Zero-point isotope shift between ¹¹⁵In¹²⁸Te and ¹¹⁵In¹³⁰Te

The ²Σ⁺ state of ¹¹⁵In¹²⁸Te, not rotating and with electron spin ignored, is modelled in cm⁻¹ on the whole line by

H = −0.626646 d²/dx² + V, V = 16180y² − 300y³ + 1000y⁴ − 300y⁵, y = 1 − e⁻ˣ < 1.

Here x = 1.5(r − 2.605) for a bond length r in Å, and the reduced mass 60.52806 u gives the kinetic coefficient K = 0.626646. V was fitted to CCSD(T)/def2-TZVPP energies from 2.44 to 2.92 Å (rms error 2 cm⁻¹ about its unrounded minimum) and made to keep a single well outside that range; the rounded numbers define H.

For ¹¹⁵In¹³⁰Te (reduced mass 60.97268 u) V is the same and K = 0.6220764. With E(K) the lowest eigenvalue, bound Δ = E(0.626646) − E(0.6220764), and the rms spread of r in ¹¹⁵In¹²⁸Te. All claims are about this model, not about experiment.

Bounds, including derived ones and any figure marked "at least", are rounded outwards (lower ones down, upper ones up). Percentages of Δ come from the printed bounds, and ⟨V⟩ is the printed upper bound less the kinetic energy.

Sturm's theorem gives V ≥ 16161(y − 2.4×10⁻⁵)² − 0.007, a Morse curve, so at each K used below

E(K) ≥ 0.999976√(16161K) − K/4 − 0.007.

This is 100.4680 for ¹¹⁵In¹²⁸Te and 100.1016 for ¹¹⁵In¹³⁰Te. The state exp(−px − be⁻ˣ) has kinetic energy Kp/2. For ¹¹⁵In¹²⁸Te, p = 160.29 and b = 160.8 give 50.222544 and ⟨V⟩ ≈ 50.340049, so E ≤ 100.562593, with energy variance 0.02503. For ¹¹⁵In¹³⁰Te, p = 160.89 and b = 161.4 give 50.042936 and ⟨V⟩ ≈ 50.152804, so E ≤ 100.195740, with energy variance 0.02492. From V ≥ 16100y², the next levels are at least 299.9 and 298.8. Temple's inequality subtracts 0.02503/199.34 and 0.02492/198.60, leaving the lower bounds 100.562467 and 100.195614.

Subtracting gives 0.27 ≤ Δ ≤ 0.47 with the Morse bound. But H is linear in K, so E(K) is concave, and the slope Δ/0.0045696 lies between those of chords reaching a distance h further out on either side, to fictitious masses. Errors in E are then multiplied by 0.0045696/h, while curvature costs more as h grows. With h = 0.09, the Morse formula gives E(0.716646) ≥ 107.4296 and E(0.5320764) ≥ 92.5879, so

(107.4296 − 100.562593)/0.09 ≤ Δ/0.0045696 ≤ (100.19574 − 92.5879)/0.09, or 0.348 ≤ Δ ≤ 0.387.

The table repeats this with three grades of bound on E, each also calculated at the fictitious masses. The last multiplies the trial state by a sextic in y (5 ms per mass), which gives [100.5625453, 100.5625454] and [100.1956914, 100.1956915] for the two real ones.

Δ from | Morse | Temple | Temple, 7 functions
subtraction | [0.27, 0.47] | [0.36672, 0.36698] | [0.3668538, 0.3668540]
h = 0.3 | [0.32, 0.43] | [0.330, 0.428] | [0.330, 0.428]
h = 0.09 | [0.348, 0.387] | [0.353, 0.382] | [0.353, 0.382]
h = 0.02 | [0.341, 0.392] | [0.3632, 0.3706] | [0.3632, 0.3706]
h = 0.006 | [0.29, 0.44] | [0.3652, 0.3686] | [0.3653, 0.3685]
h = 0.001 | [−0.07, 0.80] | [0.3654, 0.3683] | [0.3660, 0.3677]

With the Morse bound, chords at h = 0.09 narrow the width from 55% of Δ to 11%. With Temple's, subtraction (0.071% of Δ) beats the best chords (0.79%, at h = 0.001). With 7 functions, subtraction (5.5×10⁻⁵% of Δ) beats the best chords (0.46%, at h = 0.001). The table's best ends give 0.3668538 ≤ Δ ≤ 0.3668540 cm⁻¹. The harmonic rule √16180·(√0.626646 − √0.6220764) = 0.367807 is too high by at least 0.00095; less the Morse term 0.0045696/4 it is 0.366665, too low by at least 0.00018.

The slope dE/dK is ⟨−d²/dx²⟩. Chords to K = 0.626646 ± 0.0006, with 11 functions, put it between 80.115 and 80.154, so Heisenberg's inequality gives Var x ≥ 1/(4·80.154). In the other direction, the sum rule Σₙ(Eₙ − E₀)|x₀ₙ|² = 0.626646 gives Var x ≤ 0.626646/(E₁ − E₀). From V ≥ 16200(y − 0.0002)² − 1, E₂ ≥ 498, and Lehmann's method with 10 functions proves E₁ − E₀ ≥ 200.212. Dividing by the scale 1.5 Å⁻¹, the rms spread of r in ¹¹⁵In¹²⁸Te lies in [3.7231, 3.7298] pm. A grid solution has 3.7267 pm, with 0.32% of the sum rule beyond n = 1 (both uncertified). The harmonic value 3.71882 pm is too low by at least 0.0042 pm.

Gaps and ratios use the printed bounds unless stated. Intermediate decimals and uncertified values are each rounded from full precision.